Three-index conditions on a few orbitals: the o-benzyne radical anion (C₆H₄⁻) with C4–H2 and C5–H3 at 1.6 Å, (9e, 9o)

The model geometry is planar C2v, with these bond lengths in Å: C1–C2 1.36; C1–C6, C2–C3 1.38; C3–C4, C5–C6 1.40; C4–C5 1.38; C3–H1, C6–H4 1.10; C4–H2, C5–H3 1.09. Angles: C5–C4–C3 120°, H2–C4–C3 120°, H1–C3–C4 119°. From there C4–H2 and C5–H3 are set to 1.6 Å, the pieces moving rigidly. H is the Coulomb Hamiltonian of 9 electrons in the 9 natural orbitals of a ²B₂ CASSCF/6-31G solution, with 16 inner orbitals (8 a₁, 1 a₂, 1 b₁, 6 b₂) kept full. This finite model is defined by its integrals in double precision, and its lower bounds say nothing about the continuum.

Orbitals (C2v labels; main atomic weights):
1 (a₁): σ(C4–C5); C4/C5 2p 66%, C4/C5 2s 31%
2 (b₁): π(C4–C5); C4/C5 2p 89%, C1/C2 2p 8%
3 (a₁): σ(C4–H2, C5–H3); H2/H3 1s 47%, C4/C5 2p 46%
4 (b₂): σ(C4–H2, C5–H3); H2/H3 1s 57%, C4/C5 2p 32%
5 (b₂): in-plane π*(C1–C2); C1/C2 2p 68%, C1/C2 2s 21%
6 (a₁): σ*(C4–H2, C5–H3); H2/H3 1s 52%, C4/C5 2p 36%
7 (b₂): σ*(C4–H2, C5–H3); H2/H3 1s 41%, C4/C5 2p 37%
8 (a₂): π*(C4–C5); C4/C5 2p 82%, C3/C6 2p 9%
9 (b₂): σ*(C4–C5); C4/C5 2p 65%, C4/C5 2s 32%

The determinant Φ with occupations |222210000⟩ and unpaired spins up lies at −229.1321 hartree. E is H's lowest doublet eigenvalue, in millihartree (mEh) from there, and −E will be called the correlation energy. On which orbitals must T1 and T2′ be imposed to mend the DQG lower bound?

Energy bounds are rounded outwards (lower ones down, upper ones up). The gaps and percentages that follow come from the printed numbers.

⟨H⟩ is linear in the one- and two-electron density matrices (the moments), so its minimum under conditions that every state obeys is a lower bound, here certified in interval arithmetic. The minimizing moments are called the optimum. With annihilators a, occupations n = a†a and their total N, ⟨B†B⟩ ≥ 0 for any linear combination B of monomials aa (D), a†a† (Q) or a†a (G). For aaa (T1) or a†aa (T2), the three-electron terms cancel in ⟨B†B + BB†⟩ ≥ 0. T2′ is ⟨B†B + CC†⟩ ≥ 0, where C is of type a†aa and B adds single annihilators to it. With S_z = S = 1/2, the sum rules are ⟨X(N↑ − 5)⟩ = ⟨X(N↓ − 4)⟩ = ⟨XS₊⟩ = 0 for X = 1 or a†a.

Full CI (2,264 ²B₂ functions) gives a state Ψ with the leading weights |222210000⟩ 0.889, |221111100⟩ 0.033, |202210020⟩ 0.014, |222012000⟩ 0.012, |220212000⟩ 0.010, |222010200⟩ 0.0083 and occupations 1.980, 1.953, 1.923, 1.915, 1.000, 0.090, 0.073, 0.047, 0.019. Ψ proves E ≤ −122.957 and is numerically exact, so a lower bound's gap to that is its own slack. DQG gives E ≥ −134.80 in 1.6 s, a gap of 11.843 mEh, or 9.6% of the correlation energy.

Restricted to k orbitals, T1 and T2′ are matrices with one row for each operator, or C(2k,3) + 2k C(2k,2) + 2k rows. The DQG optimum, with (uncertified) occupations 1.975, 1.936, 1.920, 1.907, 1.001, 0.103, 0.076, 0.060, 0.022, violates them by over 10⁻⁵ on 10 of the 36 pairs, 59 of the 84 triples and 121 of the 126 quadruples of orbitals. An eigenvalue is the least value of a condition's mean square over B with coefficients of norm 1. Each line below adds the conditions on one of the most violated sets to DQG, or on all sets of a size at once, as separate matrices.
orbitals | rows | lowest eigenvalue | E ≥ | DQG gap closed
{1,8} | 32 | −0.0024 | −134.78 | 0.2%
{2,8} | 32 | −0.0020 | −134.78 | 0.2%
{1,3,8} | 116 | −0.0044 | −134.72 | 0.7%
{2,7,8} | 116 | −0.0035 | −134.74 | 0.5%
{3,4,7} | 116 | −0.0030 | −134.77 | 0.3%
{2,4,6,8} | 288 | −0.0093 | −134.28 | 4.4%
{2,3,7,8} | 288 | −0.0057 | −134.54 | 2.2%
{1,3,6,7} | 288 | −0.0056 | −134.74 | 0.5%
{1,4,6,7} | 288 | −0.0053 | −134.69 | 0.9%
all pairs | 1152 | – | −134.75 | 0.4%

Now grow the best of those quadruples, 2 [π(C4–C5)], 4 [σ(C4–H2, C5–H3)], 6 [σ*(C4–H2, C5–H3)] and 8 [π*(C4–C5)], by adding each time the orbital that exposes the lowest eigenvalue. The DQG optimum violates T1 on the set. Take B₁ = a₆↓a₂↓a₂↑ and B₂ = a₈↓a₄↑a₂↓ (braces are anticommutators).
rounded mean of | Ψ | DQG
{B₁†, B₁} = n₂↑n₂↓n₆↓ + (1−n₂↑)(1−n₂↓)(1−n₆↓) = 1 − n₂↑ − n₂↓ − n₆↓ + n₂↑n₂↓ + n₂↑n₆↓ + n₂↓n₆↓ | 0.0563 | 0.0552
{B₂†, B₂} = n₂↓n₄↑n₈↓ + (1−n₂↓)(1−n₄↑)(1−n₈↓) | 0.0027 | 0.0019
{B₁†, B₂} = −[n₂↓ + (1−n₂↓)]a†₂↑a†₆↓a₈↓a₄↑ = −a†₂↑a†₆↓a₈↓a₄↑ | −0.0086 | −0.0159
In the last column the cross term's size exceeds the Cauchy–Schwarz limit √(0.0552×0.0019) = 0.0102. For B = B₁ + 3B₂, ⟨B†B + BB†⟩ = 0.0552 + 9×0.0019 − 6×0.0159 = −0.0231, against 0.0290 in Ψ.
The DQG optimum violates T2′ on the set. Take B₁ = a†₆↑a₈↓a₄↓ and B₂ = a†₈↑a₈↓a₂↓.
rounded mean of | Ψ | DQG
{B₁†, B₁} = n₄↓(1−n₆↑)n₈↓ + (1−n₄↓)n₆↑(1−n₈↓) = n₆↑ − n₄↓n₆↑ + n₄↓n₈↓ − n₆↑n₈↓ | 0.0443 | 0.0453
{B₂†, B₂} = n₂↓(1−n₈↑)n₈↓ + (1−n₂↓)n₈↑(1−n₈↓) | 0.0036 | 0.0029
{B₁†, B₂} = −[n₈↓ + (1−n₈↓)]a†₄↓a†₈↑a₆↑a₂↓ = −a†₄↓a†₈↑a₆↑a₂↓ | −0.0087 | −0.0164
In the last column the cross term's size exceeds the Cauchy–Schwarz limit √(0.0453×0.0029) = 0.0115. For B = B₁ + 2B₂, ⟨B†B + BB†⟩ = 0.0453 + 4×0.0029 − 4×0.0164 = −0.0087, against 0.0239 in Ψ. With 288 rows on {2,4,6,8} (1.3 s), E ≥ −134.28: 4.4% of the DQG gap is closed.

Adding orbital 1, 3, 5, 7 or 9 would expose an eigenvalue of −0.0023, −0.0050, −0.0030, −0.0047 or −0.0019, so 3 [σ(C4–H2, C5–H3)] is next. The previous optimum violates T1 on the enlarged set. Take B₁ = a₈↓a₃↑a₂↑ and B₂ = a₈↑a₃↓a₂↑.
rounded mean of | Ψ | optimum
{B₁†, B₁} = n₂↑n₃↑n₈↓ + (1−n₂↑)(1−n₃↑)(1−n₈↓) = 1 − n₂↑ − n₃↑ − n₈↓ + n₂↑n₃↑ + n₂↑n₈↓ + n₃↑n₈↓ | 0.0055 | 0.0059
{B₂†, B₂} = n₂↑n₃↓n₈↑ + (1−n₂↑)(1−n₃↓)(1−n₈↑) | 0.0025 | 0.0018
{B₁†, B₂} = [n₂↑ + (1−n₂↑)]a†₃↑a†₈↓a₈↑a₃↓ = a†₃↑a†₈↓a₈↑a₃↓ | 0.0004 | 0.0038
In the last column the cross term's size exceeds the Cauchy–Schwarz limit √(0.0059×0.0018) = 0.0033. For B = B₁ − 2B₂, ⟨B†B + BB†⟩ = 0.0059 + 4×0.0018 − 4×0.0038 = −0.0021, against 0.0139 in Ψ.
The previous optimum violates T2′ on the enlarged set. Take B₁ = a†₄↓a₃↑a₂↑ and B₂ = a†₃↓a₄↑a₂↑.
rounded mean of | Ψ | optimum
{B₁†, B₁} = n₂↑n₃↑(1−n₄↓) + (1−n₂↑)(1−n₃↑)n₄↓ = n₄↓ + n₂↑n₃↑ − n₂↑n₄↓ − n₃↑n₄↓ | 0.0227 | 0.0247
{B₂†, B₂} = n₂↑(1−n₃↓)n₄↑ + (1−n₂↑)n₃↓(1−n₄↑) | 0.0180 | 0.0099
{B₁†, B₂} = −[n₂↑ + (1−n₂↑)]a†₃↑a†₃↓a₄↓a₄↑ = −a†₃↑a†₃↓a₄↓a₄↑ | −0.0181 | −0.0176
In the last column the cross term's size exceeds the Cauchy–Schwarz limit √(0.0247×0.0099) = 0.0156. For B = B₁ + 2B₂, ⟨B†B + BB†⟩ = 0.0247 + 4×0.0099 − 4×0.0176 = −0.0061, against 0.0223 in Ψ. With 580 rows on {2,3,4,6,8} (2.0 s), E ≥ −134.04: 6.4% of the DQG gap is closed.

Adding orbital 1, 5, 7 or 9 would expose an eigenvalue of −0.0031, −0.0034, −0.0094 or −0.0029, so 7 [σ*(C4–H2, C5–H3)] is next. The previous optimum violates T1 on the enlarged set. For B = a₇↑a₄↓a₃↓, {B†, B} = n₃↓n₄↓n₇↑ + (1−n₃↓)(1−n₄↓)(1−n₇↑) = 1 − n₃↓ − n₄↓ − n₇↑ + n₃↓n₄↓ + n₃↓n₇↑ + n₄↓n₇↑ has the mean 0.0038 in Ψ, but −0.0016 in that optimum.
The previous optimum violates T2′ on the enlarged set. Take B₁ = a†₆↑a₈↓a₇↓ and B₂ = a†₇↑a₈↓a₆↓.
rounded mean of | Ψ | optimum
{B₁†, B₁} = (1−n₆↑)n₇↓n₈↓ + n₆↑(1−n₇↓)(1−n₈↓) = n₆↑ − n₆↑n₇↓ − n₆↑n₈↓ + n₇↓n₈↓ | 0.0251 | 0.0288
{B₂†, B₂} = n₆↓(1−n₇↑)n₈↓ + (1−n₆↓)n₇↑(1−n₈↓) | 0.0163 | 0.0058
{B₁†, B₂} = −[n₈↓ + (1−n₈↓)]a†₇↑a†₇↓a₆↓a₆↑ = −a†₇↑a†₇↓a₆↓a₆↑ | −0.0174 | −0.0162
In the last column the cross term's size exceeds the Cauchy–Schwarz limit √(0.0288×0.0058) = 0.0129. For B = B₁ + 2B₂, ⟨B†B + BB†⟩ = 0.0288 + 4×0.0058 − 4×0.0162 = −0.0128, against 0.0207 in Ψ. With 1,024 rows on {2,3,4,6,7,8} (2.6 s), E ≥ −132.41: 20% of the DQG gap is closed.

Adding orbital 1, 5 or 9 would expose an eigenvalue of −0.0067, −0.0051 or −0.0037, so 1 [σ(C4–C5)] is next. With 1,652 rows on {1,2,3,4,6,7,8} (4.0 s), E ≥ −130.49: 36% of the DQG gap is closed.

Adding orbital 5 or 9 would expose an eigenvalue of −0.0064 or −0.0073, so 9 [σ*(C4–C5)] is next. With 2,496 rows on {1,2,3,4,6,7,8,9} (10.0 s), E ≥ −125.20: 81% of the DQG gap is closed.

Orbital 5 [in-plane π*(C1–C2)] comes last. With 3,588 rows on {1,2,3,4,5,6,7,8,9} (26 s), E ≥ −123.471: 96% of the DQG gap is closed, and 0.514 mEh (0.42% of the correlation energy) is left.

So 8 of the 9 orbitals, with 70% of the rows, bring 85% of what all 9 gain.